Two spin-½ fermions in a row of four wells, in one dimension

Two spin-½ fermions (ħ = m = 1) move in the continuum on the whole line, in the potential v(x) = −2/cosh²(x + 3.75) − 2/cosh²(x + 1.25) − 2/cosh²(x − 1.25) − 2.5/cosh²(x − 3.75). They have the softened dipolar repulsion w(r) = 0.5/(r² + 0.5625)^(3/2). E is the lowest singlet, and E′ the lowest triplet.

Bounds, including those on v, orbital energies and Onsager's cost, are rounded outwards (lower ones down, upper ones up). Tabulated gaps come from the printed numbers.

Cutting the line at ±9 with Neumann conditions can only lower E, and v ≥ −0.001 outside. With one or two particles out there, their repulsion dropped and the rest bounded as below, the energy is at least −1.764 − 0.001 = −1.765 or −2 × 0.001 = −0.002. So a lower bound for |x| < 9 holds on the whole line, up to −1.765.

Inside the cuts, orbitals 1 to 4 have energies of at least −1.764, −1.558, −1.376, −1.161. Dropping w gives E ≥ −2 × 1.764 = −3.528.

Onsager: w is positive definite, so the two particles with countercharges 0.1, 0.2, 0.4 and 0.5 at −3.75, −1.25, 1.25 and 3.75 have energy ≥ 0, self-terms included. In place of their repulsion, v gains 0.1w(|x + 3.75|) + 0.2w(|x + 1.25|) + 0.4w(|x − 1.25|) + 0.5w(|x − 3.75|), at a cost of ½(2 + 0.1² + 0.2² + 0.4² + 0.5²)w(0) + 0.3w(2.5) + 0.14w(5) + 0.05w(7.5) ≤ 1.467. The new levels inside the cuts give E ≥ −2 × 1.432 − 1.467 = −4.331, worse than dropping w.

A preliminary trial state gives E ≤ −3.32. Bazley's inequality w ≥ P[P(w + c)⁻¹P]⁻¹P − c holds for any projection P and shift c > 0. If P keeps the orbital products with energy under the cutoff −3.32 + c, all others stay at or above −3.32, and a finite matrix gives the bound. For the orbitals (1,1) alone, ⟨w⟩ ≈ 0.449 would become 1/1.7807 − 0.3 ≈ 0.262 at c = 0.3. The cutoff −3.02 keeps (1,1), (1,2), (1,3) and (2,2), where 1/(w + 0.3) ≈ [[1.781, −0.428, −0.282, −0.171], [−0.428, 2.841, −0.485, 0.226], [−0.282, −0.485, 2.597, 0.001], [−0.171, 0.226, 0.001, 2.304]]. From unrounded entries and orbital energies, H becomes [[−3.224, 0.103, 0.085, 0.035], [0.103, −3.237, 0.083, −0.030], [0.085, 0.083, −3.029, −0.002], [0.035, −0.030, −0.002, −2.975]], which gives −3.340. The best trial state's main configurations in the first eight orbitals have these uncertified weights.
orbitals | energy | in that matrix's lowest state | in the best trial state
(1,2) | −1.764 − 1.558 = −3.322 | 0.5246 | 0.6400
(1,1) | −2 × 1.764 = −3.528 | 0.4598 | 0.3164
(2,2) | −2 × 1.558 = −3.116 | 0.0155 | 0.0219
(2,3) | −1.558 − 1.376 = −2.934 | left out | 0.0073
(1,3) | −1.764 − 1.376 = −3.140 | 0.0001 | 0.0056
(3,3) | −2 × 1.376 = −2.752 | left out | 0.0041
(3,4) | −1.376 − 1.161 = −2.537 | left out | 0.0014
all others | – | under 0.0005 | 0.0033

Rayleigh–Ritz with walls at ±9 gives upper bounds, and gaps are relative to w's effect, 0.203.
c | cutoff | Neumann states | lower | upper | gap | time
0.3 | −3.02 | 4 | −3.340 | −3.311 | 14% | 80 ms
1.5 | −1.82 | 14 | −3.3261 | −3.3231 | 1.5% | 70 ms
3 | −0.32 | 47 | −3.32502 | −3.32418 | 0.41% | 80 ms
10 | 6.68 | 241 | −3.324708 | −3.324668 | 0.020% | 0.20 s
30 | 26.68 | 773 | −3.3246975 | −3.3246953 | 0.0011% | 1.8 s
With fewer states, Neumann cuts at ±4 give −3.641 inside but only −4.766 outside, and walls there give −2.974. Neumann cuts at ±6 give −3.328 inside and −1.876 outside, and walls there give −3.321. Altogether −3.3246975 ≤ E ≤ −3.3246953. Even without w, the enclosures of the orbital energies would leave a gap of 7.4×10⁻⁷.

The same method encloses the other state.
state | bound without w (inside the cuts) | main orbitals and weight | lower | upper | minus E
lowest triplet | −3.322 | (1,2), 99% | −3.3056286 | −3.3056203 | [0.0190667, 0.0190772]

Other repulsions give:
w | E | E′ − E
0.05/(r² + 0.5625)^(3/2) | [−3.48441, −3.48440] | [0.16511, 0.16513]
0.125/(r² + 0.5625)^(3/2) | [−3.42992, −3.42990] | [0.11316, 0.11320]
0.25/(r² + 0.5625)^(3/2) | [−3.36953, −3.36951] | [0.05676, 0.05679]
0.75/(r² + 0.5625)^(3/2) | [−3.30855, −3.30854] | [0.00913, 0.00915]